Ranking eight arrangements of HeH₄⁴⁺ at R = 2 bohr

Two electrons (three for doublets and quartets) move in the continuum around fixed charges Z = 2, 1, 1, 1 and 1. In atomic units Ĥ is the sum of h = −∇²/2 − ΣZ/r for each electron and the Coulomb energies among the electrons and among the centres. With R = 2, the shapes are:
(a) He is the apex of a square pyramid with every edge R, and H(1), H(2), H(3) and H(4) go round its base (C4v, with H(1) at (1.41, 0, −0.47))
(b) He, H(1), H(2), H(3) and H(4) go round a regular pentagon of side R (C2v, in the yz plane)
(c) He, H(2), H(3) and H(4) form a regular tetrahedron, at a distance R from H(1) at its centre (C3v)
(d) H(1), H(2), H(3) and H(4) form a regular tetrahedron, at a distance R from He at its centre (Td)
(e) the equilateral triangles He–H(1)–H(2) and He–H(3)–H(4), of side R, point in opposite directions from He, in one plane, with H(1) on the same side as H(3) (D2h, in the xy plane, with He at (0, 0, 0) and H(1) at (−1.73, 1.00, 0))
(f) the equilateral triangles He–H(1)–H(2) and He–H(3)–H(4), of side R, point in opposite directions from He, in perpendicular planes (D2d, with H(1) at (0.71, −0.71, 1.73))
(g) H(1), H(2), H(3) and H(4) follow each other at steps of 60° on a circle of radius R about He (C2v, in the yz plane)
(h) H(1), H(2), He, H(3) and H(4) form a planar zigzag with bonds R and angles of 120° (C2v, in the yz plane)
How are their lowest singlets, triplets, doublets and quartets ordered?

Bounds are rounded outwards (lower ones down, upper ones up). Widths come from the printed bounds.

Each shape's own Coulomb energy, and certified bounds on its lowest one-electron levels, are:

shape | centres' energy | lower bounds on the levels of h
(a) | 4·1/2 + 4·2/2 + 2·1/2.828 ≈ 6.707 | 1a₁ −4.078, 2a₁ −2.964, 1e −2.672
(b) | 3·1/2 + 2·2/2 + 3·1/3.236 + 2·2/3.236 ≈ 5.663 | 1a₁ −3.659, 2a₁ −2.717, 1b₂ −2.510
(c) | 3·1/2 + 2/2 + 3·1/3.266 + 3·2/3.266 ≈ 5.256 | 1a₁ −3.473, 2a₁ −2.803, 1e −2.187
(d) | 4·2/2 + 6·1/3.266 ≈ 5.837 | 1a₁ −4.004, 1t₂ −2.414, 2a₁ −2.261
(e) | 2·1/2 + 4·2/2 + 2·1/3.464 + 2·1/4 ≈ 6.077 | 1ag −4.012, 1b₃u −2.698, 2ag −2.425
(f) | 2·1/2 + 4·2/2 + 4·1/3.742 ≈ 6.069 | 1a₁ −4.011, 1b₂ −2.697, 2a₁ −2.419
(g) | 3·1/2 + 4·2/2 + 2·1/3.464 + 1/4 ≈ 6.327 | 1a₁ −4.035, 2a₁ −2.769, 1b₂ −2.703
(h) | 2·1/2 + 2·2/2 + 1/3.464 + 2·2/3.464 + 2·1/5.292 + 1/6.928 ≈ 4.966 | 1a₁ −3.597, 1b₂ −2.413, 2a₁ −2.299

The electrons' repulsion is positive, so filling those levels gives a lower bound, called bare. Bazley's bound restores part of the repulsion, by the Cauchy–Schwarz inequality 1/r₁₂ ≥ (Q r₁₂ Q)⁻¹ on a set Q of orbital pairs. Correlated Gaussians give the upper bound. If that lies below Bazley's bound ρ on the next level of the same symmetry (or a later one, if several are treated together), their residual, weighted by the inverse kinetic energy, gives a third lower bound (Temple and Lehmann). The lowest singlet has no node and so is totally symmetric, while for other spins the lower bounds are taken over every symmetry and Gaussians are tried in the likeliest. The leading configurations' weights are uncertified. Energies below include the centres' own, unrounded. Each enclosure's width is divided by the difference between the table's highest and lowest upper bounds, and braces group chains of overlapping enclosures.

singlet | lowest found | bare | Bazley | best enclosure | width
(a) | ¹A₁ (1a₁)² 89% | −1.449 | −0.504 | [−0.4525449, −0.4524798] | 0.0093%
(b) | ¹A₁ (1a₁)² 82% | −1.655 | −0.711 | [−0.653919, −0.653802] | 0.017%
(c) | ¹A₁ (1a₁)² 69% | −1.691 | −0.849 | [−0.799924, −0.799225] | 0.10%
(d) | ¹A₁ (1a₁)² 93% | −2.171 | −1.138 | [−1.066471, −1.066354] | 0.017%
(e) | ¹Ag (1ag)² 92% | −1.947 | −0.939 | [−0.8560774, −0.8560352] | 0.0060%
(f) | ¹A₁ (1a₁)² 92% | −1.953 | −0.940 | [−0.8629361, −0.8628999] | 0.0052%
(g) | ¹A₁ (1a₁)² 91% | −1.743 | −0.755 | [−0.6883167, −0.6882673] | 0.0070%
(h) | ¹A₁ (1a₁)² 90% | −2.229 | −1.232 | [−1.1542456, −1.1542130] | 0.0046%

So (h) < (d) < (f) < (e) < (c) < (g) < (b) < (a), with (h) the lowest of these by at least 0.0877420. Of 28 comparisons with the upper bounds, the bare bounds settle 0, Bazley's 26 and the best 28. Without the centres' energy the order is (a) < (g) < (e) < (f) < (d) < (b) < (h) < (c).

triplet | lowest found | bare | Bazley | best enclosure | width
(a) | ³A₁ 1a₁ 2a₁ 98% | −0.335 | 0.191 | [0.2018147, 0.2019141] | 0.013%
(b) | ³A₁ 1a₁ 2a₁ 97% | −0.713 | −0.305 | [−0.297244, −0.297130] | 0.015%
(c) | ³A₁ 1a₁ 2a₁ 98% | −1.021 | −0.588 | [−0.5774800, −0.5774514] | 0.0037%
(d) | ³T₂ 1a₁ 1t₂ 98% | −0.581 | −0.060 | [−0.049708, −0.049579] | 0.017%
(e) | ³B₃u 1ag 1b₃u 98% | −0.633 | −0.120 | [−0.1039274, −0.1038415] | 0.011%
(f) | ³B₂ 1a₁ 1b₂ 98% | −0.639 | −0.123 | [−0.1112929, −0.1112197] | 0.0094%
(g) | ³A₁ 1a₁ 2a₁ 98% | −0.477 | 0.039 | [0.053717, 0.053910] | 0.025%
(h) | ³B₂ 1a₁ 1b₂ 96% | −1.045 | −0.590 | [−0.5723038, −0.5722047] | 0.013%

So (c) < (h) < (b) < (f) < (e) < (d) < (g) < (a), with (c) the lowest of these by at least 0.0051476. Of 28 comparisons with the upper bounds, the bare bounds settle 4, Bazley's 26 and the best 28. Without the centres' energy the order is (a) < (g) < (e) < (f) < (b) < (d) < (c) < (h).

doublet | lowest found | bare | Bazley | best enclosure | width
(a) | ²A₁ | −4.413 | −2.342 | [−2.3210, −2.2577] | 15%
(b) | ²A₁ | −4.372 | −2.586 | [−2.5639, −2.5022] | 14%
(c) | ²A₁ | −4.494 | −2.676 | [−2.6603, −2.5769] | 19%
(d) | ²T₂ | −4.585 | −2.541 | [−2.5336, −2.4600] | 17%
(e) | ²B₃u | −4.645 | −2.629 | [−2.5768, −2.5295] | 11%
(f) | ²B₂ | −4.650 | −2.624 | [−2.5763, −2.5360] | 9.4%
(g) | ²A₁ | −4.512 | −2.455 | [−2.455, −2.354] | 24%
(h) | ²B₂ | −4.642 | −2.775 | [−2.7506, −2.6854] | 15%

So (h) < (c) < {(e), (f), (b), (d)} < (g) < (a), with (h) the lowest of these by at least 0.0251. Within braces, (f) lies below (d). Of 28 comparisons with the upper bounds, the bare bounds settle 0, Bazley's 19 and the best 23. Without the centres' energy the order is (a) < (g) < {(e), (f)} < (d) < (b) < (c) < (h).

quartet | lowest found | bare | Bazley | best enclosure | width
(a) | ⁴E | −3.007 | −1.541 | [−1.5276, −1.5142] | 2.1%
(b) | ⁴B₂ | −3.223 | −1.995 | [−1.995, −1.9713] | 3.6%
(c) | ⁴E | −3.208 | −2.021 | [−2.0193, −1.9967] | 3.5%
(d) | ⁴T₁ | −2.995 | −1.591 | [−1.591, −1.5721] | 2.9%
(e) | ⁴B₃u | −3.058 | −1.751 | [−1.7456, −1.7148] | 4.7%
(f) | ⁴B₂ | −3.058 | −1.746 | [−1.7345, −1.7195] | 2.3%
(g) | ⁴B₂ | −3.180 | −1.753 | [−1.753, −1.7207] | 4.9%
(h) | ⁴B₂ | −3.344 | −2.197 | [−2.197, −2.1668] | 4.6%

So (h) < (c) < (b) < {(g), (e), (f)} < (d) < (a), with (h) the lowest of these by at least 0.1475. Of 28 comparisons with the upper bounds, the bare bounds settle 0, Bazley's 25 and the best 25. Without the centres' energy the order is (a) < (g) < {(e), (f)} < (b) < (d) < (c) < (h).